Lower bounds from spin-reflection positivity for a C₁₂H₁₂ hydrocarbon with one square in the extended Hubbard model

The molecule is C₁₂H₁₂, with the SMILES C=CC=C1C(=C)C=C1C(=C)C=C. Its 12 carbons, numbered in that order, have one π orbital each, and the 12 bonds are 1–2–3–4–5–6, 7–8–9–10, 11–12, 4–8, 5–7 and 9–11. The Hamiltonian is H = −t Σ hᵢⱼ + U Σ nᵢ↑nᵢ↓ + V Σ (nᵢ − 1)(nⱼ − 1), where hᵢⱼ = Σσ (c†ᵢσ cⱼσ + h.c.) hops along a bond. Here t = 1, U = 3 and V = 1 on the bonds, so energies are in units of t.

E(M) is the lowest energy of this finite lattice model with 12 π electrons and Sᶻ = M, that is, with total spin at least M. We certify these energies and the spin gap.

Bounds are rounded outwards (lower ones down, upper ones up), unless marked ≈. Differences and percentages come from the printed numbers, and errors marked < are rounded up.

Atoms 1, 3, 5, 8, 10 and 11 form one sublattice, against six in the other, and we start from half the difference, M = 0. Exchange particles and holes for the down spins, with a sign on one sublattice. A state becomes a 924×924 matrix W, indexed by the occupations a of six up electrons and b of six down holes. H acts as L(W) = TW + WT + D∘W, where T is the spinless hopping, ∘ multiplies entries, and D(a, b) = ½Σᵢⱼ Vᵢⱼ(aᵢ − bᵢ)(aⱼ − bⱼ) with Vᵢᵢ = 3. Moving one electron from atom 1 to 2 costs D = 3 − 1 = 2. The matrix V has no eigenvalue below 0.57, so the cross term −a·Vb is minus a Gram matrix.

Replacing a Hermitian W by |W| can't raise that term and changes no other, so some lowest state has W₀ ⪰ 0 (Lieb). If W ≻ 0 and L(W) ⪰ eW, then E(0) tr(W₀W) = tr(W₀L(W)) ≥ e tr(W₀W). This matrix form of Barta's bound needs only 924×924 factorizations for 853,776 amplitudes. The Hückel levels are ±2.4222, ±1.7200, ±1.4367, ±0.8214, ±0.5434 and ±0.3743. W = 1 has L(W) = 2T, so the lowest six give e ≈ 2×(−7.3180) = −14.6360. The best determinant found gives −8.48140 and a converged Lanczos vector −9.52644. Errors below are measured from the latter, as shares of the correlation energy between the two, 1.04504.

The matrix exp(−βT) is a projected spin-density-wave state, and multiplying its entries by exp(−gD), a Jastrow factor, keeps it positive. With tr W² = 1 and δ = 10⁻⁷ added to the diagonal, the largest e and the Rayleigh quotient bracket E(0) (a dash is below −100):

β | g = 0 | g = 0.05 | g = 0.1 | g = 0.2 | g = 0.3
0.3 | [−11.7, −5.9] | [−11.9, −5.5] | [−12.1, −5.2] | [−12.4, −4.4] | [−12.8, −3.7]
0.5 | [−11.2, −7.7] | [−10.9, −7.4] | [−11.1, −7.1] | [−11.5, −6.4] | [−12.0, −5.6]
0.7 | [−21, −8.4] | [−11.4, −8.3] | [−10.45, −8.1] | [−11.0, −7.6] | [−11.5, −6.8]
1.5 | [–, −8.63] | [−45, −8.98] | [−22, −9.19] | [−10.51, −9.20] | [−11.1, −8.82]
3 | [–, −8.3] | [−64, −8.80] | [−34, −9.14] | [−16.8, −9.41] | [−13.0, −9.25]
10 | [–, −8.1] | [–, −8.66] | [−82, −9.02] | [−55, −9.34] | [−41, −9.23]

The best lower bound here, at β = 0.7 and g = 0.1, errs by 88%, and the best upper bound, at β = 3 and g = 0.2, by 11%. The latter state's own lower bound is worse than that of W = 1. Lanczos vectors grown from W = 1 needn't be positive, so δ is tuned for their lower bounds.

steps | least eigenvalue of W | δ | E(0) ≥ | error | E(0) ≤ | error
4 | −0.03 | 0.1 | −12.01 | 238% | −7.563 | 188%
8 | −0.02 | 0.1 | −10.47 | 90% | −9.175 | 34%
12 | −0.008 | 0.1 | −12.09 | 245% | −9.504 | 2.1%
16 | −0.001 | 0.03 | −11.88 | 225% | −9.5253 | 0.11%
24 | −2×10⁻⁵ | 10⁻⁴ | −9.82 | 28% | −9.52644 | <0.0010%
32 | −8×10⁻⁷ | 10⁻⁵ | −9.558 | 3.0% | −9.52644 | <0.0010%

After 84 Lanczos steps, W's eigenvalues begin 0.849, 0.256, 0.219, 0.195 and 0.172, and 16 of the 924 are below 10⁻⁷. With δ = 10⁻⁹ it proves −9.52645 ≤ E(0) ≤ −9.52644, in 14 s. Other sectors go the same way.

M | size of W | free electrons | E(M) ≥ | E(M) ≤ | E(M) − E(M − 1)
0 | 924 | −14.6360 | −9.5265 | −9.5264 | –
1 | 792 | −13.8874 | −9.0056 | −9.0055 | [0.5208, 0.5210]
2 | 495 | −12.8006 | −8.2840 | −8.2839 | [0.7215, 0.7217]
3 | 220 | −11.1578 | −7.2279 | −7.2278 | [1.0560, 1.0562]
4 | 66 | −8.2844 | −5.3622 | −5.3621 | [1.8656, 1.8658]
5 | 12 | −4.8444 | −3.1170 | −3.1169 | [2.2451, 2.2453]
6 | 1 | 0.0000 | 0.0000 | 0.0000 | [3.1169, 3.1170]

So the ground state is a singlet, and the lowest state of higher spin is 0.5208 to 0.5210 above it, against 0.7486 for free electrons.